Confining the equilibrium size of ¹A₁′ in two electrons on five charges 1/2 (regular pentagon)

Two electrons move in the continuum around fixed point charges: X(1), X(2), X(3), X(4) and X(5) go round a regular pentagon of side R. In atomic units Ĥ = h₁ + h₂ + 1/r₁₂ + C/R, with h = −∇²/2 − (1/2)/r_X(1) − (1/2)/r_X(2) − (1/2)/r_X(3) − (1/2)/r_X(4) − (1/2)/r_X(5). Here C/R is the centres' exact repulsion, so C is 5·(1/4)/1 + 5·(1/4)/1.618 ≈ 2.023. The point group is D5h, with X(1) at (0.85, 0, 0)R and the others placed by symmetry. E(R) is the lowest level in ¹A₁′ (totally symmetric). Where is its minimum, with the shape held fixed?

Bounds are rounded outwards (lower ones down, upper ones up), C is rounded down in the bound for small R, and each chord's constant term comes from its rounded slope. Gaps and percentages come from the printed numbers, and the gaps are rounded up.

At each size, h is replaced by certified lower bounds on its levels, and 1/r₁₂ by the smaller (Q r₁₂ Q)⁻¹ on a set Q of orbital pairs. That is Bazley's lower bound on E, and it also gives a ρ below the next level. A normalized ψ of K correlated Gaussians gives the upper bound λ, with residual r = (Ĥ − λ)ψ. For a shift c that makes Ĥ + c positive, (Ĥ − E)(Ĥ − ρ)/(Ĥ + c) ≥ 0. This weighted form of Temple's inequality puts E within the gap μ(ρ + c)/(ρ − λ) of λ, for a certified μ ≥ ⟨r|(Ĥ + c)⁻¹|r⟩, rounded up far enough to cover the rounding of λ. An uncertified scan with a small basis locates the well and guides the choice of sizes. At R = 1.81, where ρ = −0.230 and c = 1.813:

K | λ | weighted gap
8 | −0.59645 | 0.00146·1.583/0.36645 ≤ 0.00631
16 | −0.596975 | 0.000196·1.583/0.366975 ≤ 0.000846
32 | −0.597039 | 2.52×10⁻⁵·1.583/0.367039 ≤ 0.000109
64 | −0.59704741 | 1.81×10⁻⁶·1.583/0.36704741 ≤ 0.00000781
128 | −0.59704794 | 3.26×10⁻⁷·1.583/0.36704794 ≤ 0.00000141

The well's lowest upper bound is U = −0.59704794, at R = 1.81. Other sizes, each with its own c, can do with fewer Gaussians where they lie well above that:

R | Bazley | ρ | K | λ | weighted gap | best lower bound L | seconds
0.6 | 0.2021 | 1.096 | 8 | 0.2391 | 0.00242·4.026/0.8569 ≤ 0.0114 | 0.2277 | 7.3
1.3 | −0.5697 | −0.028 | 16 | −0.552293 | 0.000213·2.337/0.524293 ≤ 0.000950 | −0.553243 | 9.2
1.7 | −0.6073 | −0.208 | 32 | −0.5957091 | 2.19×10⁻⁵·1.653/0.3877091 ≤ 0.0000934 | −0.5958025 | 15
1.787 | −0.6076 | −0.226 | 128 | −0.596993975 | 2.08×10⁻⁷·1.593/0.370993975 ≤ 0.000000894 | −0.596994869 | 110
1.805 | −0.6075 | −0.229 | 128 | −0.597045360 | 2.15×10⁻⁷·1.581/0.368045360 ≤ 0.000000924 | −0.597046284 | 110
1.81 | −0.6073 | −0.230 | 128 | −0.59704794 | 3.26×10⁻⁷·1.583/0.36704794 ≤ 0.00000141 | −0.59704935 | 82
1.815 | −0.6072 | −0.231 | 128 | −0.597045684 | 2.18×10⁻⁷·1.565/0.366045684 ≤ 0.000000933 | −0.597046617 | 100
1.831 | −0.6070 | −0.234 | 128 | −0.59700596 | 2.55×10⁻⁷·1.552/0.36300596 ≤ 0.00000110 | −0.59700706 | 110
1.91 | −0.6055 | −0.246 | 32 | −0.5961437 | 2.20×10⁻⁵·1.506/0.3501437 ≤ 0.0000947 | −0.5962384 | 12
2.3 | −0.5877 | −0.285 | 16 | −0.581348 | 0.000217·1.306/0.296348 ≤ 0.000957 | −0.582305 | 9.2
5 | −0.4369 | −0.323 | 8 | −0.43559 | 0.00140·0.753/0.11259 ≤ 0.00937 | −0.4369 | 7.6
11 | −0.3147 | −0.275 | 8 | −0.3134 | 0.000709·1.052/0.0384 ≤ 0.0195 | −0.3147 | 6.1

Scaling lengths by R turns R²Ĥ into a kinetic energy plus R times a fixed potential, so R²E is concave and lies above its chords. Between sizes a and b, R²(E − U) is therefore at least its own chord less |U|(R − a)(b − R). Give each size with L > U the reach w = R√((L − U)/|U|), rounded down. By Cauchy–Schwarz, E stays above U between two sizes whose reaches add up to more than the step between them:

R | L − U | w | w + next w, against the step
0.6 | 0.82474794 | 0.705 | 1.057 > 0.7
1.3 | 0.04380494 | 0.352 | 0.4296 > 0.4
1.7 | 0.00124544 | 0.0776 | 0.0944 > 0.087
1.787 | 0.000053071 | 0.0168 | 0.0198 > 0.018
1.805 | 0.000001656 | 0.003 | —
1.81 | −0.00000141 | no reach | —
1.815 | 0.000001323 | 0.0027 | 0.0178 > 0.016
1.831 | 0.00004088 | 0.0151 | 0.0854 > 0.079
1.91 | 0.00080954 | 0.0703 | 0.4313 > 0.39
2.3 | 0.01474294 | 0.361 | 2.941 > 2.7
5 | 0.16014794 | 2.58 | 10.14 > 6
11 | 0.28234794 | 7.56 | —

For small R, uniting the centres and dropping the electrons' repulsion (1s², charge 5/2) gives E ≥ −6.25 + 2.0225/R, which is at least 0.49 up to R = 0.3. Its reach there is 0.404, and 1.109 > 0.3 joins it to R = 0.6. For large R, the lowest level of h is above −0.2825 at R = 11 and never falls on stretching (Lieb and Simon), so from there on E ≥ −0.5650 > U. Over all R, then, E is lowest between R = 1.805 and 1.815 (±0.28%). The chords there, rounded down to R²E ≥ 1.95420615 − 2.16033123R and 1.95813756 − 2.16250328R, keep E above −0.5970495 and −0.5970496, so that minimum is in [−0.5970496, −0.59704794]. The minimum is between 0.34704794 and 0.3470496 below separated centres with one 1s electron on a charge 1/2 and one 1s electron on another charge 1/2 (−1/8 − 1/8 = −0.25), a depth known to ±0.00024%. Other ways of breaking up, or of changing shape, may lie lower. Bazley's bounds alone first exceed U at R = 1.3 and 2.3, going outwards.